Inner projections for two particles on a 3-sphere, with Lorentzian repulsion

Two spin-½ fermions on the surface of a 3-sphere in ℝ⁴ have H = −½(∇₁² + ∇₂²) + V, with V = 8/(1 + r²) along the chord r, for unit radius. E is the second level of symmetry ¹D°, whose states are functions of r times (x₁y₂ − x₂y₁)(z₁ − z₂) + (x₁z₂ − x₂z₁)(y₁ − y₂).

Bounds are rounded outwards (lower ones down, upper ones up). Gaps come from the printed numbers.

Write the state as f(r) times the free state with orbital momenta 1 and 2. On f, H = 11/2 + K + V, and means ⟨…⟩ have the weight r⁶(4 − r²)^(3/2) on [0, 2]. Here Krᵏ = ¼k(k + 10) rᵏ − k(k + 5) rᵏ⁻², so Kr² = −14 + 6r² and Kr³ = −24r + (39/4)r³. Its levels are 0, 6, 14, 24, … ⟨Krᵏ⟩ = 0 and ⟨r⟩ = μ = (16384/3465)/π ≈ 1.505105 give ⟨r²⟩ = 7/3, ⟨r³⟩ = (32/13)μ, ⟨r⁴⟩ = 6, ⟨r⁵⟩ = (256/39)μ, ⟨r⁶⟩ = 33/2, ⟨r⁷⟩ = (4096/221)μ and ⟨r⁸⟩ = 143/3.

Schwarz's inequality gives V ≥ |g⟩⟨g|/⟨g²/V⟩ for any g. Choosing g = (K − ε)f makes this weaker repulsion solvable: it lifts as many of K's levels above ε as the quadratic form G = ⟨fg⟩ + ⟨g²/V⟩ has negative directions. Try f = 1 − (3/7)r², with Kf = 6 − (18/7)r² and 1/V = (1 + r²)/8:
⟨f²⟩ = ⟨1 − (6/7)r² + (9/49)r⁴⟩ = 1 − 2 + 54/49 = 5/49
⟨(1 + r²)f²⟩ = ⟨1 + (1/7)r² − (33/49)r⁴ + (9/49)r⁶⟩ = 1 + 1/3 − 198/49 + 297/98 = 95/294.
So G = (95/2352)(ε − 6)² − (5/49)(ε − 6), negative from 6.000 to 8.526. Hence E − 11/2 ≥ 8.526.

At ε = 8.889, one of two levels must be lifted:
f = 1 + 0.0521r² − 0.291r³
g = −9.6184 + 6.984r − 0.1505169r² − 0.250551r³
⟨fg⟩ ≈ ⟨−9.6184 + 6.984r − 0.65163554r² + 2.9122698r³ − 2.0401859r⁴ + 0.030746711r⁵ + 0.072910341r⁶⟩ ≈ −0.571964
⟨g²/V⟩ ≈ ⟨11.564202 − 16.793726r + 18.023167r² − 16.454054r³ + 6.0243348r⁴ + 0.34910047r⁵ − 0.42678315r⁶ + 0.00942804r⁷ + 0.0078469755r⁸⟩ ≈ 0.571859.
G ≈ −0.000105 < 0, so E − 11/2 ≥ 8.889. Bazley's projection on 2, 3, 4, 8 and 16 of K's eigenfunctions gives 8.724, 8.8803, 8.88900, 8.88981745 and 8.889817601.

Building f from the first n of 1, r², r³, …, with Rayleigh–Ritz in the same, encloses E − 11/2. Gaps are relative to V's shift of this level, about 2.89.
n | lower | upper | gap | time
3 | 8.88957 | 8.88986 | 0.010% | 10 ms
4 | 8.889770 | 8.889824 | 0.0019% | 20 ms
6 | 8.8898164 | 8.8898177 | 4.5×10⁻⁵% | 20 ms
8 | 8.8898175998 | 8.8898176013 | 5.2×10⁻⁸% | 40 ms
So, with Bazley's lower bound, 14.389817601 ≤ E ≤ 14.3898176013.